A parabolic quantum dot with Rashba coupling in a magnetic field

An electron in the continuum plane has H = ½π² + ½r² + ½(σ_xπ_y − σ_yπ_x) − 0.1σ_z, with π = p + 0.75(−y, x) for a field B = 1.5, Pauli matrices σ and ħ = m = e = 1. Enclose E, the lowest level with J = L_z + σ_z/2 = 1/2.

Bounds, including intermediate ones, are rounded outwards (lower ones down, upper ones up). Relative gaps and percentages come from the printed numbers.

The Fock–Darwin frequencies are Ω = √(1 + 0.5625) = 1.25 and Ω ± B/2 = 2 and 0.5. With n₊ and n₋ circular quanta, L_z = n₊ − n₋ and the energy is 1.25 + 2n₊ + ½n₋ − 0.1σ_z. The coupling raises n₊ while turning ↑ to ↓, with the squared element (0.5·2)²(n₊ + 1)/1.25 = 0.8(n₊ + 1), and raises n₋ while turning ↓ to ↑, with 0.05(n₋ + 1). The sector is a chain with energies aᵢ and bonds bᵢ from i to i + 1:
i | n₊, n₋, spin | aᵢ | bᵢ²
0 | 0, 0, ↑ | 1.15 | 0.8
1 | 1, 0, ↓ | 3.35 | 0.05
2 | 1, 1, ↑ | 3.65 | 1.6
3 | 2, 1, ↓ | 5.85 | 0.1
4 | 2, 2, ↑ | 6.15 | 2.4
5 | 3, 2, ↓ | 8.35 | 0.15
6 | 3, 3, ↑ | 8.65 | 3.2

Read as a gauge field, the coupling costs 0.25, and the diamagnetic inequality gives H ≥ 1 − 0.25 − 0.1 = 0.65. Completing a square on each mode instead leaves 1.25 − 0.1 − 0.4 for ↑ and 1.25 + 0.1 − 0.1 for ↓, so H ≥ 0.75.

Cutting the chain gives upper bounds. For lower bounds, Cauchy–Schwarz trades each bond b of the tail for shifts −w and −b²/w of its two sites. If the tail then stays above ε, there are at most as many levels below ε as negative pivots dᵢ = aᵢ − ε − bᵢ²/dᵢ₊₁.

Keep 3 sites, with w alternating between 0.32 and 0.02 from b₂ on. Site 3 becomes 5.85 − 0.02 − 1.6/0.32 ≥ 0.83000, and site 4 becomes 6.15 − 0.32 − 0.1/0.02 ≥ 0.83000. Every two sites these rise by 0 and 0. At ε = 0.82999:
  d₂ = 2.82001 − 0.32 ≈ 2.50
  d₁ = 2.52001 − 0.05/2.50 ≈ 2.50001
  d₀ = 0.32001 − 0.8/2.50001 ≈ 0.000011
With no negative pivots, E ≥ 0.82999. The plain cut at ε = 0.83026 has
  d₂ = 2.81974
  d₁ = 2.51974 − 0.05/2.8197 ≈ 2.502008
  d₀ = 0.31974 − 0.8/2.502008 ≈ −0.0000032
With one negative pivot, E ≤ 0.83026.

Keep 5 sites, with w alternating between 0.32 and 0.02 from b₄ on. Site 5 becomes 8.35 − 0.02 − 2.4/0.32 ≥ 0.830000000, and site 6 becomes 8.65 − 0.32 − 0.15/0.02 ≥ 0.830000000. Every two sites these rise by 0 and 0. At ε = 0.829999999:
  d₄ = 5.320000001 − 0.32 ≈ 5.00
  d₃ = 5.020000001 − 0.1/5.00 ≈ 5.00
  d₂ = 2.820000001 − 1.6/5.00 ≈ 2.50
  d₁ = 2.520000001 − 0.05/2.50 ≈ 2.500000001
  d₀ = 0.320000001 − 0.8/2.500000001 ≈ 0.0000000011
With no negative pivots, E ≥ 0.829999999. The plain cut at ε = 0.830000070 has
  d₄ = 5.31999993
  d₃ = 5.01999993 − 0.1/5.3199999 ≈ 5.001202937
  d₂ = 2.81999993 − 1.6/5.001202937 ≈ 2.5000768995
  d₁ = 2.51999993 − 0.05/2.5000768995 ≈ 2.50000054518
  d₀ = 0.31999993 − 0.8/2.50000054518 ≈ −0.00000000022
With one negative pivot, E ≤ 0.830000070.

In exact arithmetic, with gaps relative to the oscillator energy 1.25:
sites | first w | lower | upper | relative gap | seconds
1 | 0.32 | 0.82 | 1.16 | 0.27 | 0.04
2 | 0.02 | 0.8299 | 0.8323 | 0.0019 | 0.04
3 | 0.32 | 0.82999 | 0.83026 | 2.2e-4 | 0.04
4 | 0.02 | 0.8299999 | 0.8300012 | 1.0e-6 | 0.04
5 | 0.32 | 0.829999999 | 0.830000070 | 5.7e-8 | 0.04

The eigenstate's weights on sites 0 to 4 are about 0.8856, 0.1134, 9.1e-4, 5.8e-5 and 2.3e-7 (uncertified). They give ⟨σ_z⟩ ≈ 0.773. Second-order perturbation theory from site 0 gives 1.15 − 0.8/2.2 ≈ 0.7864, which is below the best lower bound by 3.5% of 1.25.

The lowest level at six values of J:
J | without the coupling | lower | upper
3/2 | 3.15 | 2.57040 | 2.57041
1/2 | 1.15 | 0.82999 | 0.83001
−1/2 | 1.35 | 1.12745 | 1.12746
−3/2 | 1.85 | 1.53869 | 1.53870
−5/2 | 2.35 | 1.97029 | 1.97030
−7/2 | 2.85 | 2.41245 | 2.41246
Of these, J = 1/2 is the lowest. Any other J has n₊ ≥ 2 or n₋ ≥ 4, so its quanta carry at least 2. Completing squares with a share 0.45 of that energy absorbs the coupling, and leaves at least 1.25 + 0.55·2 + min(−0.1 − 0.4/0.45, 0.1 − 0.1/0.45) ≥ 1.361, so J = 1/2 is the ground state.